How much charge puts NaH¹¹⁺'s 1sσ level at −78.125?

An electron in ℝ³ has H = −½Δ − λ(11/r_A + 1/r_B) in atomic units, with A and B fixed 0.4 apart. 1sσ is the lowest level with axial angular momentum 0. We enclose the coupling λ at which its energy is −78.125.

Bounds are rounded outwards (lower ones down, upper ones up), and the denominator ⟨P·WP⟩ is rounded down. Gaps come from the printed bounds.

Put ξ = (r_A+r_B)/0.4, η = (r_B−r_A)/0.4 and ψ = e^(−2.5ξ)P(ξ,η). Times 2r_Ar_B, the equation becomes LP = λWP, with W = 4.8ξ + 4η ≥ 0.8 and
LP = −(ξ²−1)(P_ξξ − 5P_ξ) − 2ξ(P_ξ − 2.5P) − (1−η²)(P_ηη − 6.25P) + 2ηP_η.
L is symmetric for the weight e^(−5ξ), under which ξ and η are independent, with ⟨ξ⟩ = 6/5, ⟨ξ²⟩ = 37/25, ⟨η²⟩ = 1/3, ⟨η⁴⟩ = 1/5, ⟨η⁶⟩ = 1/7, ⟨η⁸⟩ = 1/9, ⟨η¹⁰⟩ = 1/11 and ⟨η¹²⟩ = 1/13.

λ is the lowest eigenvalue of this problem, and Temple's bound needs a floor ρ under the second. The values of 1/λ are the eigenvalues of the attraction relative to −½Δ + 78.125. For one charge Z they are (2/25)Z times 1 (once), 1/2, 1/3, …, from hydrogen's levels at m = 0. By Weyl's inequality, the sum's second is at most A's second plus B's first. So 1/λ₂ ≤ (22/25)(1/2) + (2/25)(1), and ρ = 25/13 will do. Adding the two top ones already gives λ ≥ 25/24.

L acts as
L(1) = 6.25 + 5ξ − 6.25η²,
L(η) = 8.25η + 5ξη − 6.25η³,
L(η²) = −2 + 12.25η² + 5ξη² − 6.25η⁴,
L(η³) = −6η + 18.25η³ + 5ξη³ − 6.25η⁵,
L(η⁴) = −12η² + 26.25η⁴ + 5ξη⁴ − 6.25η⁶,
so P = 2 + 5η + 6η² + 5η³ + 2η⁴ has LP = 0.5 + 10ξ + 11.25η + 25ξη + 37η² + 30ξη² + 60η³ + 25ξη³ + 15η⁴ + 10ξη⁴ − 31.25η⁵ − 12.5η⁶ and WP = 9.6ξ + 8η + 24ξη + 20η² + 28.8ξη² + 24η³ + 24ξη³ + 20η⁴ + 9.6ξη⁴ + 8η⁵.
Then ⟨P·LP⟩/⟨P·WP⟩ ≈ 462.492/413.557, the mean, is between 1.1183 and 1.1184, so λ ≤ 1.1184. The residual f = LP − 1.12WP is
0.5 − 0.752ξ + 2.29η − 1.88ξη + 14.6η² − 2.256ξη² + 33.12η³ − 1.88ξη³ − 7.4η⁴ − 0.752ξη⁴ − 40.21η⁵ − 12.5η⁶.
Averaged over η, f² is about 21.50 − 15.28ξ + 6.585ξ², and its exact coefficients give ⟨f²⟩ ≤ 13.0. The variance is at most ⟨f²/W⟩/⟨P·WP⟩, and W ≥ 0.8 puts that under 13.0/(0.8×413.557) ≤ 0.0393. Temple's bound, mean − variance/(ρ − mean), is λ ≥ 1.1183 − 0.0393/(25/13 − 1.1184) ≥ 1.069.

Goerisch's device recovers what W ≥ 0.8 wastes: for any polynomial w, ⟨f²/W⟩ ≤ 2⟨fw⟩ − ⟨Ww²⟩ + ⟨(f−Ww)²⟩/0.8. From 16.3 at w = 0, the best w of degrees (0,1) in ξ and η gives 16.0 (λ ≥ 1.0702), (1,2) gives 10.5 (λ ≥ 1.0867), (1,4) gives 2.52 (λ ≥ 1.1107), (2,6) gives 1.67 (λ ≥ 1.1132) and (4,8) gives 1.67 (λ ≥ 1.1132).

At w = 0, dropping any term but the 2 from 2 + 5η + 6η² + 5η³ + 2η⁴ leaves only λ ≤ 1.25 without 5η, only λ ≤ 1.27 without 6η², [0.09, 1.18] without 5η³ and [0.89, 1.13] without 2η⁴.

Lehmann's method maximizes Temple's bound over all P of given degrees in ξ and η, still with ρ = 25/13. The small w has the same degrees as P, and the large w, which the gap refers to, one more in ξ and two more in η. Each row raises whichever degree turns out to help more.
degrees | λ ≥ (small w) | λ ≥ (large w) | λ ≤ | gap/λ | time
(0,0) | none | none | 1.766 | – | 2 ms
(0,1) | none | 0.944 | 1.280 | 30% | 3 ms
(0,2) | 0.982 | 1.084 | 1.148 | 5.7% | 4 ms
(0,3) | 1.089 | 1.107 | 1.121 | 1.3% | 6 ms
(0,4) | 1.1105 | 1.1142 | 1.1163 | 0.19% | 8 ms
(0,5) | 1.11456 | 1.11566 | 1.11593 | 0.024% | 10 ms
(0,6) | 1.11500 | 1.11580 | 1.11591 | 0.0099% | 10 ms
(1,6) | 1.115813 | 1.115845 | 1.115858 | 0.0012% | 40 ms
(1,7) | 1.1158351 | 1.1158535 | 1.1158565 | 0.00027% | 60 ms

By scaling, charges 11 and 1 at the distance 0.4λ have the energy (−78.125)/λ². By the virial theorem, distance times energy falls as they part, so NaH¹¹⁺ at 0.4 has 1sσ above (−78.125)/1.115853 ≥ −70.02.